Sums of squares for the gap of a qutrit chain with a matrix-product ground state

On an infinite chain with the states |0⟩, |1⟩, |2⟩, Ω has amplitudes ⋯A(s₁)A(s₂)⋯, where
A(0) = [[0,0,0], [2,0,0], [0,2,0]]
A(1) = [[0,1,0], [0,0,−1], [0,0,0]]
A(2) = [[1,0,0], [0,−1,0], [0,0,−1]]
In H = Σhᵢ, each h = 3P₁ + P₂ + 2P₃ + 3P₄ + 2P₅ + 2P₆ + P₇ acts on 3 adjacent sites. The P's project on the spans of these orthogonal vectors (squared norms in brackets):
P₁: φ₁ = |000⟩ (1)
P₂: φ₂ = |111⟩ (1)
P₃: φ₃ = |022⟩ − |220⟩ (2); φ₄ = |001⟩ + |010⟩ + |100⟩ (3); φ₅ = |001⟩ − |022⟩ − |100⟩ − |220⟩ (4); φ₆ = |001⟩ − 2|010⟩ + |100⟩ − 6|202⟩ (42)
P₄: φ₇ = |002⟩ + |020⟩ (2); φ₈ = |002⟩ − |020⟩ + 2|200⟩ (6)
P₅: φ₉ = |122⟩ − |221⟩ (2); φ₁₀ = |011⟩ + |101⟩ + |110⟩ (3); φ₁₁ = |011⟩ − |110⟩ − |122⟩ − |221⟩ (4); φ₁₂ = |011⟩ − 2|101⟩ + |110⟩ − 6|212⟩ (42)
P₆: φ₁₃ = |012⟩ − |201⟩ (2); φ₁₄ = |102⟩ − |210⟩ (2); φ₁₅ = |012⟩ − 2|021⟩ + |102⟩ + 2|120⟩ + |201⟩ + |210⟩ (12); φ₁₆ = |012⟩ + 6|021⟩ − |102⟩ + 6|120⟩ + |201⟩ − |210⟩ + 16|222⟩ (332)
P₇: φ₁₇ = |112⟩ − |121⟩ (2); φ₁₈ = |112⟩ + |121⟩ + 2|211⟩ (6)
Bound the bulk gap Δ.

All bounds are rounded outwards (lower ones down, upper ones up). The percentage width comes from the printed bounds, as does the percentage after “at least”, which is rounded down.

The entries of A(s₁)A(s₂)A(s₃) give the 3-site states that occur in Ω:
(1,1): 2|102⟩ − 2|120⟩ + 2|210⟩ + |222⟩
(1,2): 2|101⟩ − 2|110⟩ + |122⟩ − |212⟩ + |221⟩
(1,3): |112⟩ + |121⟩ − |211⟩
(2,1): 4|010⟩ + 2|022⟩ − 4|100⟩ − 2|202⟩ + 2|220⟩
(2,2): −2|012⟩ + 2|021⟩ + 2|102⟩ + 2|120⟩ − 2|201⟩ + 2|210⟩ − |222⟩
(2,3): −2|011⟩ + 2|101⟩ − |122⟩ − |212⟩ − |221⟩
(3,1): 4|002⟩ − 4|020⟩ − 4|200⟩
(3,2): 4|001⟩ − 4|010⟩ + 2|022⟩ + 2|202⟩ + 2|220⟩
(3,3): 2|012⟩ + 2|021⟩ + 2|201⟩ − |222⟩
They span 9 of 27 dimensions. Products of length 2 span all 3×3 matrices and 3 sites have exactly 9 zero-energy states. So on any longer stretch those differ only by their end indices, and Ω is the infinite chain's only one.

The transfer map E(X) = ΣA(s)XA(s)ᵀ is [[1,1,0], [4,1,1], [0,4,1]] on X₁₁,X₂₂,X₃₃, [[−1,−1], [4,1]] on X₁₂,X₂₃ (likewise transposed) and −1 on X₁₃ (likewise transposed). From (x + 1)²(x − 1)(x² + 3)²(x² − 2x − 7) = 0 its top eigenvalue is λ = 1 + 2√2, with left eigenvector L = diag(1, 0.7071, 0.2500) and right R = diag(1, 2.828, 4). The next in modulus is −1.83, so the correlation length is 1.35.

Upper bound. Superpose, with phases zˣ = e^(ikx), the states in which site x has B in place of A, where B(0) = 0, B(1) = 2e₂₂, B(2) = e₂₁ + e₃₂ in matrix units eᵢⱼ. A term of H feels only the copies with B under it, and each φ with N ≠ 0 contributes (from unrounded λ, L and R, here and below):
φ | N = ⟨φ|BAA + zABA + z²AAB⟩ | weight × tr(N†LNR)/‖φ‖²
φ₂ | −2ze₁₃ | 16.00
φ₃ | (2+4z−2z²)e₃₁ | 6.000 − 2.000 cos 2k
φ₄ | 8ze₃₁ | 10.67
φ₅ | (2+2z²)e₃₁ | 1.000 + 1.000 cos 2k
φ₆ | (−12−16z+12z²)e₃₁ | 6.476 − 3.429 cos 2k
φ₉ | (z−z²)e₁₁ + (1+2z−z²)e₂₂ + (−1−z)e₃₃ | 16.00 − 4.000 cos 2k
φ₁₀ | 4ze₁₁ − 4ze₃₃ | 21.33
φ₁₁ | (−5z+z²)e₁₁ + (1+z²)e₂₂ + (−1−5z)e₃₃ | 28.00 + 2.000 cos 2k
φ₁₂ | (4z−6z²)e₁₁ + (−6−12z+6z²)e₂₂ + (−6−4z)e₃₃ | 25.52 − 6.857 cos 2k
φ₁₃ | 2z²e₂₁ + (−2−4z+2z²)e₃₂ | 19.80 − 5.657 cos 2k
φ₁₄ | (2+4z−2z²)e₂₁ + 2e₃₂ | 19.80 − 5.657 cos 2k
φ₁₅ | (−2−8z)e₂₁ + (−8z+2z²)e₃₂ | 16.03
φ₁₆ | (−14−24z+20z²)e₂₁ + (20+24z−14z²)e₃₂ | 9.985 − 4.771 cos 2k
φ₁₇ | (−3z+z²)e₁₂ − ze₂₃ | 15.56 − 8.485 cos k
φ₁₈ | (−z+z²)e₁₂ + (2+5z)e₂₃ | 14.61 + 8.485 cos k
The sum 226.8 − 29.37 cos 2k, over λ³tr(LR) = 224.5, is the energy per site: 1.141 at k = π/2. Copies 0,1,2,3 sites apart overlap by 0.615, 0, −0.164, 0, and the Fourier sum of all overlaps is the squared norm per site, 1.028. So Δ ≤ 1.11. The single mode Σₓe^(ikx)(Oₓ − ⟨O⟩)Ω with O = |1⟩⟨0| and k = π gives 1.77. Optimizing B on 1, 2, 3, 4 sites (18, 54, 162, 486 parameters, 1 s) gives Δ ≤ 1.074, 1.072, 1.058, 1.058 at k = π/2.

A short certificate, checked exactly, is M = 0.5{h₁,h₂} + 0.5{h₂,h₃} + {h₁,h₃} + ΣᵢΣ_P aᵢ(P) g(P) Pᵢ ≥ 0, where h = Σg(P) P:
P | g | a₁, a₂, a₃ | g − Σa
P₁ | 3 | 0.7, 0.95, 0.72 | 0.63
P₂ | 1 | 0.35, −0.3, 0.32 | 0.63
P₃ | 2 | 0.4, 0.55, 0.42 | 0.63
P₄ | 3 | 1.3, −0.2, 1.27 | 0.63
P₅ | 2 | 0.6, 0.1, 0.67 | 0.63
P₆ | 2 | 0.7, 0, 0.67 | 0.63
P₇ | 1 | 0.2, 0.06, 0.11 | 0.63
The anticommutators have total weight 1 at each distance up to 2, as in H², and farther terms commute and have products ≥ 0. So the translates of M add up to at most H² − 0.63H, and Δ ≥ 0.63.

Lower bounds. Let εₘ be the least nonzero level of m consecutive terms with open ends. Terms more than 2 apart commute, so their products are ≥ 0, and ‖h‖ ≤ 3. Squaring the block and adding its translates, as Knabe did, then gives Δ ≥ (mεₘ − 2² × 3)/(m − 2), which no length below makes positive. More flexibly, a semidefinite program makes Σᵢⱼhᵢhⱼ/(m − |i − j|) − γΣhᵢ/m + Y⊗1 − 1⊗Y ≥ 0 on the block, where Y acts on the excited states of m − 1 terms, within each class of strings that they connect. Over all translates Y cancels and only distant products are missing, so H² ≥ γH and Δ ≥ γ.
m | largest matrix | εₘ ≥ | unknowns in Y | γ | seconds
3 | 51 | 0.9172 | 458 | 0.911 | 0.3
4 | 141 | 1.030 | 4210 | 1.004 | 16
5 | 393 | 0.9365 | – | not run | 0.4

What mattered at m = 3. Each version of that inequality is limited by a worst block state (uncertified), whose products at distance 0, 1, … add up to about the best γ, in units of its energy. With Y = 0 it has 48, 4, 48% of its energy on successive terms, whereas Y forces equal shares.
version | % of its energy in the leading parts of h | products by distance | γ
Y = 0 | P₅: 47, P₆: 28, P₇: 11, P₃: 7, the rest: 7 | 1.823, −0.043, −1.528 | 0.252
full | P₅: 40, P₆: 24, P₇: 18, P₂: 10, the rest: 8 | 1.727, 0.104, −0.920 | 0.911
The best trial state puts ≈0, 10, 7, <1, 39, 26, 18% of its energy in P₁, P₂, P₃, P₄, P₅, P₆, P₇.

So 1.004 ≤ Δ ≤ 1.058, a width of 5.1% of the upper bound. The level ε₅ ≤ 0.9366, with 33, 6, 22, 6, 33% of its energy on successive terms, lies at least 6.7% below Δ: the ends put it inside the bulk gap. A ring of 9 sites has gap 1.09 (uncertified), but these bounds are for the infinite chain.